Bottom of the lowest band, from local energies, in an oblique lattice with plane group p2

A particle in the infinite continuum has H = −∇² + V, where

V = −0.2 C₁ − 0.2 C₂
C₁ = cos x
C₂ = cos y

The coordinates are the phases bᵢ·r of the cell's reciprocal basis, so ∇² = ∂x² + 0.5∂x∂y + 2∂y², with energies in units of ħ²b₁²/2m. Reciprocal vectors G = (h, j) have integer entries, and |G|² = h² + 0.5hj + 2j². Bound the least energy E₀, which is measured from V's mean.

Bounds are rounded outwards (lower ones down, upper ones up). Percentages come from the printed numbers.

Term by term, V ≥ v = −(0.2×1 + 0.2×1) = −0.4. To improve on E₀ ≥ −0.4, write H = (∇ + ∇S)†·(∇ + ∇S) + ε, with S real and periodic. Here ε = V + ∇²S − |∇S|² is the local energy of exp(−S). The first term is nonnegative and annihilates exp(−S), so min ε ≤ E₀ ≤ max ε (Barta).

Build S from C₁ and C₂. Each symmetrized wave C below has −∇²C = tC, so its coefficient in ∇Cᵢ·∇Cⱼ is that in CᵢCⱼ times (tᵢ + tⱼ − t)/2.

wave | t | size at most
C₁ | 1 | 1
C₂ | 2 | 1
C₃ = cos(x − y) | 2.5 | 1
C₄ = cos(x + y) | 3.5 | 1
C₅ = cos 2x | 4 | 1
C₆ = cos 2y | 8 | 1

C₁² = 1/2 + (1/2) C₅, so |∇C₁|² = 1/2 − (1/2) C₅
C₁C₂ = (1/2) C₃ + (1/2) C₄, so ∇C₁·∇C₂ = (1/8) C₃ − (1/8) C₄
C₂² = 1/2 + (1/2) C₆, so |∇C₂|² = 1 − C₆

For S = s₁C₁ + s₂C₂, ε has mean −0.5 s₁² − s₂², and its terms include C₁ times −0.2 − s₁ and C₂ times −0.2 − 2 s₂.

The coefficients −0.2 and −0.1 would make ∇²S cancel V. Taking just that, S = −0.2 C₁ − 0.1 C₂ gives
ε = −0.03 − 0.005 C₃ + 0.005 C₄ + 0.02 C₅ + 0.01 C₆.
The waves add up to at most 0.04000 in size, so E₀ ≥ −0.0700.

Tuned for the true minimum, S = −0.18 C₁ − 0.095 C₂ gives
ε = −0.025225 − 0.02 C₁ − 0.01 C₂ − 0.004275 C₃ + 0.004275 C₄ + 0.0162 C₅ + 0.009025 C₆.
At (π/2, π/2), ε ≈ −0.0590, and subdivision proves −0.0629 ≤ ε ≤ 0.031 everywhere.

Since min ε is concave in S, it can be maximized numerically, and then proved by subdivision. The listed waves join S in order of their terms' sizes in the last ε above. The shortfall is measured from the upper end of −0.02962695 ≤ E₀ ≤ −0.02962694, which Ritz's method and a Schur complement give in 472 fully symmetric functions (the ground state is positive, so it has that symmetry).

waves in S | rounded coefficients of C₁, C₂ | E₀ ≥ | relative shortfall | time
C₁ and C₂ | −0.17, −0.096 | −0.0627 | 112% | 54 ms
+ C₅, C₆ | −0.19, −0.100 | −0.0372 | 26% | 62 ms
+ C₃, C₄ | −0.20, −0.100 | −0.0323 | 9.0% | 70 ms
+ 6 more from the previous row's ε | −0.20, −0.100 | −0.02988 | 0.85% | 0.1 s
+ 12 more from the previous row's ε | −0.20, −0.100 | −0.0296324 | 0.018% | 0.2 s

The dual of the first row minimizes the energy over densities subject only to the uncertainty relation ⟨−∇²⟩ ≥ (1/4) ⟨C₁⟩²/⟨1/2 − (1/2) C₅⟩ and those for other mixtures of C₁ and C₂. These means are uncertified:

mean of | relaxed density | ground state
C₁ | 0.35 | 0.19
C₂ | 0.22 | 0.10
−∇² | 0.052 | 0.029

Second-order perturbation theory gives −0.2²×(1/2)/1 − 0.2²×(1/2)/2 ≈ −0.03000, which is provably too low, by about 1.3% of |E₀|.